A sum of squares for free fermions on a square

The c are fermion operators, and n = c†c. There are N particles. Enclose the lowest eigenvalue E₀ of
  (a) H = −(2c†₁c₂ + 3c†₁c₄ + 3c†₂c₃ + 3c†₃c₄ + h.c.); N = 2
  (b) H = −(3c†₁c₂ + 3c†₁c₄ + 2c†₂c₃ + 2c†₃c₄ + h.c.); N = 2

Bounds are rounded outwards (lower ones down, upper ones up). Unless stated otherwise, percentages come from the rounded numbers as printed.

(a) The aim is to write the energy as a constant plus squares A†A, whose means cannot be negative. H is unchanged by complex conjugation and the site permutation (1 2)(3 4). Average the ground state over the group that these generate, and write ≃ between operators that then have equal means. Then H ≃ −4c†₁c₂ − 12c†₁c₄ − 6c†₃c₄. Take
  A₁ = 2c₁ − 4c₂ + 4c₃ − 3c₄
    A₁†A₁ = 4n₁ + 16n₂ + 16n₃ + 9n₄ − (8c†₁c₂ − 8c†₁c₃ + 6c†₁c₄ + 16c†₂c₃ − 12c†₂c₄ + 12c†₃c₄ + h.c.) ≃ 20n₁ + 25n₃ − 16c†₁c₂ + 40c†₁c₃ − 44c†₁c₄ − 24c†₃c₄
  A₂ = 2c†₁ + 4c†₂ + 4c†₃ + 3c†₄
    A₂†A₂ = 45 − 4n₁ − 16n₂ − 16n₃ − 9n₄ − (8c†₁c₂ + 8c†₁c₃ + 6c†₁c₄ + 16c†₂c₃ + 12c†₂c₄ + 12c†₃c₄ + h.c.) ≃ 45 − 20n₁ − 25n₃ − 16c†₁c₂ − 40c†₁c₃ − 44c†₁c₄ − 24c†₃c₄
Let W = A₁†A₁ + A₂†A₂, and compare it with the energy term by term:
operator | coefficient in W | in 8H
c†₁c₂ | −16 − 16 = −32 | −32
c†₁c₄ | −44 − 44 = −88 | −96
c†₃c₄ | −24 − 24 = −48 | −48
n₁ | 20 − 20 = 0 | 0
c†₁c₃ | 40 − 40 = 0 | 0
n₃ | 25 − 25 = 0 | 0
1 | 45 | 0
So 8H ≃ W − 45 − 8c†₁c₄. As ⟨W⟩ ≥ 0 and products of n's have means in [0, 1] and the other terms in [−½, ½], E₀ ≥ (−45 − 4)/8 = −49/8 = −6.125.

For an upper bound, take the state (unnormalized; a ket lists its sites' occupations, and its own creation operators stand in the order of those sites):
  5|1100⟩ + 5|1010⟩ + |1001⟩ − |0110⟩ − 5|0101⟩ − 5|0011⟩ on sites 1, 2, 3 and 4, with ⟨c†₁c₂⟩ = −5/51, ⟨c†₁c₄⟩ = ⟨c†₂c₃⟩ = 25/51, ⟨c†₃c₄⟩ = 5/51
This gives −4·(−5/51) − 12·(25/51) − 6·(5/51) = −310/51 from the hopping. So ⟨H⟩ = −310/51 ≤ −6.0784.

Hence −6.125 ≤ E₀ ≤ −6.0784, a gap of 0.77% of the energy that the trial state gains by hopping (6.078). Numerically (uncertified) E₀ ≈ −6.0828, so the lower bound has 91% of the slack. Of the unrounded lower bound's slack in the ground state, in shares rounded to add up, the squares in turn hold 42%, 42%, and the leftover terms 16%.

(b) H is unchanged by complex conjugation and the site permutation (2 4). Average the ground state over the group that these generate, and write ≃ between operators that then have equal means. Then H ≃ −12c†₁c₂ − 8c†₂c₃. Take
  A₁ = 6c₁ − 5c₂ + 4c₃ − 5c₄
    A₁†A₁ = 36n₁ + 25n₂ + 16n₃ + 25n₄ − (30c†₁c₂ − 24c†₁c₃ + 30c†₁c₄ + 20c†₂c₃ − 25c†₂c₄ + 20c†₃c₄ + h.c.) ≃ 36n₁ + 50n₂ + 16n₃ − 120c†₁c₂ + 48c†₁c₃ − 80c†₂c₃ + 50c†₂c₄
  A₂ = 6c†₁ + 5c†₂ + 4c†₃ + 5c†₄
    A₂†A₂ = 102 − 36n₁ − 25n₂ − 16n₃ − 25n₄ − (30c†₁c₂ + 24c†₁c₃ + 30c†₁c₄ + 20c†₂c₃ + 25c†₂c₄ + 20c†₃c₄ + h.c.) ≃ 102 − 36n₁ − 50n₂ − 16n₃ − 120c†₁c₂ − 48c†₁c₃ − 80c†₂c₃ − 50c†₂c₄
Let W = A₁†A₁ + A₂†A₂:
operator | in W | in 20H
c†₁c₂ | −120 − 120 = −240 | −240
c†₂c₃ | −80 − 80 = −160 | −160
n₁ | 36 − 36 = 0 | 0
c†₁c₃ | 48 − 48 = 0 | 0
n₂ | 50 − 50 = 0 | 0
c†₂c₄ | 50 − 50 = 0 | 0
n₃ | 16 − 16 = 0 | 0
1 | 102 | 0
So 20H ≃ W − 102. As ⟨W⟩ ≥ 0, E₀ ≥ −51/10 = −5.1.

For an upper bound, take the state:
  2|1100⟩ + 5|1010⟩ + 2|1001⟩ + 3|0110⟩ − 3|0011⟩ on sites 1, 2, 3 and 4, with ⟨c†₁c₂⟩ = ⟨c†₁c₄⟩ = 5/17, ⟨c†₂c₃⟩ = ⟨c†₃c₄⟩ = 10/51
This gives −12·(5/17) − 8·(10/51) = −260/51 from the hopping. So ⟨H⟩ = −260/51 ≤ −5.0980.

Hence −5.1 ≤ E₀ ≤ −5.0980, a gap of 0.039% of the energy that the trial state gains by hopping (5.098). Numerically E₀ ≈ −5.09902, so the upper bound has 51% of the slack. The squares hold 50%, 50%.